Ground-state bootstrap of a soft mode with two components

On the whole of ℝ², with ħ = 1, H = ½(p_x² + p_y²) + V and
  V = −(x² + y²) − 0.25(x² + y²)² − 2x²y² + 0.25(x² + y²)³ + 0.5(x³ − 3xy²).
Bound the ground energy E₀ on both sides.

Bounds, including derived ones, are rounded outwards (lower ones down, upper ones up). Widths, growth factors and percentages come from the printed numbers, and keep two significant digits.

Expanded, V = 0.25x⁶ + 0.75x⁴y² + 0.75x²y⁴ + 0.25y⁶ − 0.25x⁴ − 2.5x²y² − 0.25y⁴ + 0.5x³ − 1.5xy² − x² − y². The ground state is invariant under y → −y. The partial derivatives of V are
  V_x = 1.5x⁵ + 3x³y² + 1.5xy⁴ − x³ − 5xy² + 1.5x² − 1.5y² − 2x
  V_y = 1.5x⁴y + 3x²y³ + 1.5y⁵ − 5x²y − y³ − 3xy − 2y
Stationarity, ⟨[H, O]⟩ = 0, gives
  O = xp_x: ⟨p_x²⟩ = 1.5⟨x⁶⟩ + 3⟨x⁴y²⟩ + 1.5⟨x²y⁴⟩ − ⟨x⁴⟩ − 5⟨x²y²⟩ + 1.5⟨x³⟩ − 1.5⟨xy²⟩ − 2⟨x²⟩
  O = yp_y: ⟨p_y²⟩ = 1.5⟨x⁴y²⟩ + 3⟨x²y⁴⟩ + 1.5⟨y⁶⟩ − 5⟨x²y²⟩ − ⟨y⁴⟩ − 3⟨xy²⟩ − 2⟨y²⟩
  O = p_x: 1.5⟨x⁵⟩ + 3⟨x³y²⟩ + 1.5⟨xy⁴⟩ − ⟨x³⟩ − 5⟨xy²⟩ + 1.5⟨x²⟩ − 1.5⟨y²⟩ − 2⟨x⟩ = 0
So E₀ = ⟨ε⟩, with ε = x⁶ + 3x⁴y² + 3x²y⁴ + y⁶ − 0.75x⁴ − 7.5x²y² − 0.75y⁴ + 1.25x³ − 3.75xy² − 2x² − 2y².

Every state has ⟨O†O⟩ ≥ 0, and the ground state also has ⟨O†[H, O]⟩ ≥ 0, as O cannot lower its energy. For O = ∂_x + W, with a polynomial W, these are ⟨P⟩ ≥ 0 and ⟨N⟩ ≥ 0, where
  P = xV_x + W² − W_x, N = ½V_xx − 2WV_x + 0.5|∇W|², and likewise in the other variables.

From below:
  O = ∂_x − 1.1 − 0.7x + 0.7x² − 0.2y² + 0.5x³ + 0.7xy²: P₁ = 1.75x⁶ + 3.7x⁴y² + 1.99x²y⁴ + 0.7x⁵ + 0.78x³y² − 0.28xy⁴ − 1.21x⁴ − 6.26x²y² + 0.04y⁴ − 0.58x³ − 2.76xy² − 4.55x² − 0.26y² + 0.14x + 1.91
  O = ∂_y − 0.7y − 0.4xy + 0.4x²y + 0.7y³: P₂ = 1.66x⁴y² + 3.56x²y⁴ + 1.99y⁶ − 0.32x³y² − 0.56xy⁴ − 5.4x²y² − 1.98y⁴ − 2.44xy² − 0.4x² − 3.61y² + 0.4x + 0.7
  ε − 0.5P₁ − 0.5P₂ = 0.125x⁶ + 0.32x⁴y² + 0.225x²y⁴ + 0.005y⁶ − 0.35x⁵ − 0.23x³y² + 0.42xy⁴ − 0.145x⁴ − 1.67x²y² + 0.22y⁴ + 1.54x³ − 1.15xy² + 0.475x² − 0.065y² − 0.27x − 1.305
This equals −2.2 + Σ vᵀGv, where the positive pivots of G's Gaussian elimination show that it is a sum of squares:
  v = (xy², x³, y², x², x, 1), G = [0.225, 0.16, 0.21, −0.263, −0.601, 0.011; 0.16, 0.125, 0.148, −0.175, −0.44, −0.003; 0.21, 0.148, 0.23672, −0.234, −0.586, −0.04035; −0.263, −0.175, −0.234, 0.735, 0.773, −0.603; −0.601, −0.44, −0.586, 0.773, 1.681, −0.135; 0.011, −0.003, −0.04035, −0.603, −0.135, 0.895], pivots ≈ 0.23, 0.011, 0.041, 0.41, 0.023, 0.021
  v = (y³, y), G = [0.005, −0.00836; −0.00836, 0.0157], pivots ≈ 0.0050, 0.0017
Hence E₀ ≥ −2.2.

From above:
  O = ∂_x + 2.3x + 0.1y² − 0.1xy²: N₃ = 0.3x⁶y² + 0.6x⁴y⁴ + 0.3x²y⁶ − 0.3x⁵y² − 0.6x³y⁴ − 0.3xy⁶ − 6.9x⁶ − 14x⁴y² − 7.9x²y⁴ + 0.5x³y² + 0.7xy⁴ + 8.35x⁴ + 26.82x²y² + 1.055y⁴ − 6.9x³ + 7.26xy² + 7.7x² − 2.71y² + 1.5x + 1.645
  O = ∂_y + 2.1y − 0.1xy + 0.1x²y: N₄ = −0.3x⁶y² − 0.6x⁴y⁴ − 0.3x²y⁶ + 0.3x⁵y² + 0.6x³y⁴ + 0.3xy⁶ − 5.3x⁴y² − 12.4x²y⁴ − 6.3y⁶ − 0.4x³y² − 0.2xy⁴ + 0.755x⁴ + 25.32x²y² + 7.95y⁴ − 0.01x³ + 12.18xy² − 2.285x² + 6.905y² − 1.71x + 1.205
  −ε − 0.184N₃ − 0.184N₄ − 0.016V_x = 0.2696x⁶ + 0.5512x⁴y² + 0.7352x²y⁴ + 0.1592y⁶ − 0.024x⁵ − 0.0664x³y² − 0.116xy⁴ − 0.92532x⁴ − 2.09376x²y² − 0.90692y⁴ + 0.03744x³ + 0.25304xy² + 0.97964x² + 1.25212y² + 0.07064x − 0.5244
This equals −0.77 + Σ vᵀGv:
  v = (xy², x³, y², x², x, 1), G = [0.2492, 0.0836, −0.058, −0.048, −0.341, 0.107; 0.0836, 0.2696, 0.0148, −0.012, −0.491, −0.0673; −0.058, 0.0148, 0.03308, 0.02212, 0.01952, −0.07394; −0.048, −0.012, 0.02212, 0.05668, 0.08602, −0.0618; −0.341, −0.491, 0.01952, 0.08602, 1.10324, 0.03532; 0.107, −0.0673, −0.07394, −0.0618, 0.03532, 0.2456], pivots ≈ 0.25, 0.24, 0.015, 0.040, 0.022, 0.055
  v = (y³, x²y, y), G = [0.1592, 0.243, −0.47; 0.243, 0.384, −0.728; −0.47, −0.728, 1.4], pivots ≈ 0.16, 0.013, 0.0039
Hence E₀ ≤ 0.77.

Give weight 1 to x and y and weight 3 to each momentum. Both conditions, for all O up to a total weight, and stationarity, for products of two such O, form a semidefinite program in the moments. Its least and greatest ⟨H⟩ bound E₀, and its duals are checked exactly. The width between the bounds is relative to the zero-point energy, E₀ − min V ≈ 4.11.

constraints | free moments | lower | upper | width | seconds
⟨V⟩ with position moments only | 15 | −5.1293 | none | — | 0.02
weight 3, without ⟨O†[H, O]⟩ ≥ 0 | 14 | −2.01 | none | — | 0.03
weight 3 (12 operators) | 19 | −2.01 | 0.49 | 0.61 | 0.05
weight 4 (21 operators) | 34 | −1.20 | −0.21 | 0.24 | 0.1
weight 5 (33 operators) | 52 | −1.067 | −0.44 | 0.15 | 0.4
weight 6 (51 operators) | 70 | −1.0195 | −0.76 | 0.063 | 1
weight 7 (75 operators) | 97 | −1.018160 | −1.0132 | 0.0012 | 4
weight 8 (105 operators) | 130 | −1.0181035 | −1.01796 | 3.5×10⁻⁵ | 14
weight 9 (145 operators) | 161 | −1.01810154 | −1.01810119 | 8.5×10⁻⁸ | 48

Trial states give E₀ ≤ −0.963 (Hartree product) and E₀ ≤ −1.01810145 (60 oscillator states a variable). The bootstrap's upper bound passes the first at weight 7.

With constraints left out at weight 7, each bound's distance from the opposite end of the best interval, [−1.01810154, −1.01810145], grows by the factor in brackets:

restriction | lower | upper
momenta appear in no product | −1.088 (×1200) | 0.05 (×220)
no product of two momenta | −1.01861 (×8.7) | −0.60 (×85)
⟨O†O⟩ only without momenta | −1.0202 (×36) | −0.919 (×20)
⟨O†O⟩ only to weight 6 | −1.01849 (×6.6) | −0.967 (×10)
no O of weight 7 acts on y | −1.0193 (×20) | −0.83 (×38)

The same constraints bound other means. The further columns are uncertified.

mean of | certified at weight 7 | a loose optimum at weight 3, without ⟨O†[H, O]⟩ ≥ 0 | Hartree product state
x | [0.7103, 0.7150] | 0.27 | 0.79
x² | [0.8149, 0.8162] | 1.22 | 0.82
y² | [1.1388, 1.1450] | 1.15 | 1.17
x²y² | [0.9293, 0.9349] | 1.23 | 0.96
x⁴ | [1.1022, 1.1043] | 1.67 | 1.10
p_x² | [1.3858, 1.3937] | 1.30 | 1.52

The covariance of x² and y² is in [−0.006, 0.007], which leaves its sign open. A Gaussian with variances 0.14 and 0.12, centred at (0.84, −1.1), gives E₀ ≤ −0.663, above the best upper bound by 8.6% of the zero-point energy. The harmonic approximation min V + ½Σω, with min V ≈ −5.129 and ω ≈ 4.18, 5.65, gives −0.214, which is provably too high.